A one-dimensional cluster A₂B with contact forces

The real line holds two bosons A of mass 1 and one particle B of mass 2. H = Σpᵢ²/2mᵢ + Σgᵢⱼδ(xᵢ − xⱼ) over three pairs (ħ = 1), where g(AA) = −1 and g(AB) = −3. Is A₂B stable, and where is the bottom E of its spectrum?

Decimal bounds, including those on the margin of stability, are rounded outwards (lower ones down, upper ones up). Percentages come from the printed bounds.

A pair of reduced mass μ has the cusp exp(−κ|x|), with κ = −μg: κ(AA) = 1 × 1/2 = 1/2 and κ(AB) = 3 × 2/3 = 2. So A₂ is bound at −½ × 1/2 × 1 = −1/4 and AB is bound at −½ × 2 × 3 = −3.

Hall–Post: the internal kinetic energy is the sum of the pairs' relative ones with weights (mᵢ + mⱼ)/4, and each weight divides that pair's energy. That gives E ≥ −(1/4)/(1/2) − 2 × 3/(3/4) = −17/2 = −8.5000.

Barta: E is at least the least Hψ/ψ of any positive ψ. The product ψ of the three cusps cancels every δ, and decays in each gap at the rate a = Σκ of the pairs spanning it. With vᵢ = −∂ᵢ ln ψ/mᵢ, the two orderings up to reflection have
ordering | a | v | Hψ/ψ = −Σ½mv² | probability
AAB | 5/2, 4 | −5/2, −3/2, 2 | −25/8 − 9/8 − 4 = −33/4 | 5/9
ABA | 5/2, 5/2 | −5/2, 0, 5/2 | −25/8 − 25/8 = −25/4 | 4/9
The least value, in AAB, proves E ≥ −33/4 = −8.2500. The probabilities go as 1/Πa, halved for ABA with no separate mirror image, and averaging gives E ≤ −265/36 ≤ −7.3611.

The v need not be a gradient. Squaring ∂ᵢ + mᵢvᵢ proves E ≥ −max Σ½mv² whenever the separation speeds of two neighbours, before and after their exchange, add up to at least −2g: 2 for AA and 6 for AB. The optimum rounds to this, with v reversed and negated in mirror images.
ordering | v | Σ½mv²
AAB | −2.39, −1.39, 1.89 | 7.3942
ABA | −2.72, 0, 2.72 | 7.3984
In AAB, for instance, AA has 2 × 1 = 2 and AB has 3.28 + 2.72 = 6 with ABA. Hence E ≥ −7.3984.

For an upper bound, let the rate in a gap depend freely on the two groups that it separates: a = 2.6 for A–AB and 3.9 for B–A₂.
ordering | probability | v | Σ½mv² | contacts Σga
AAB | 0.5714 | −2.6, −1.3, 1.95 | 8.028 | −2.6 − 11.7 = −14.3
ABA | 0.4286 | −2.6, 0, 2.6 | 6.760 | −7.8 − 7.8 = −15.6
The unrounded entries give E ≤ −7.3728, and sums of 3, 8 and 24 such functions, with identical particles told apart and then symmetrized, give −7.3802, −7.3817 and −7.3821 (0.61 s).

Against E ≤ −7.3821, relative gaps are 15% for Hall–Post, 12% for Barta and 0.19% for the unrounded v, whose bound is −7.3960 (7 ms). Uncertified, the optimum's multipliers (and the trial state) give probability 0.590 (0.576) to AAB and 0.410 (0.424) to ABA, while ⟨δ⟩ is 1.41 (1.44) for AA and 2.23 (2.22) for AB.

Thresholds are −3 for A + AB and −1/4 for B + A₂. So A₂B is stable, by at least 4.3821 and at most 4.3960, against A + AB.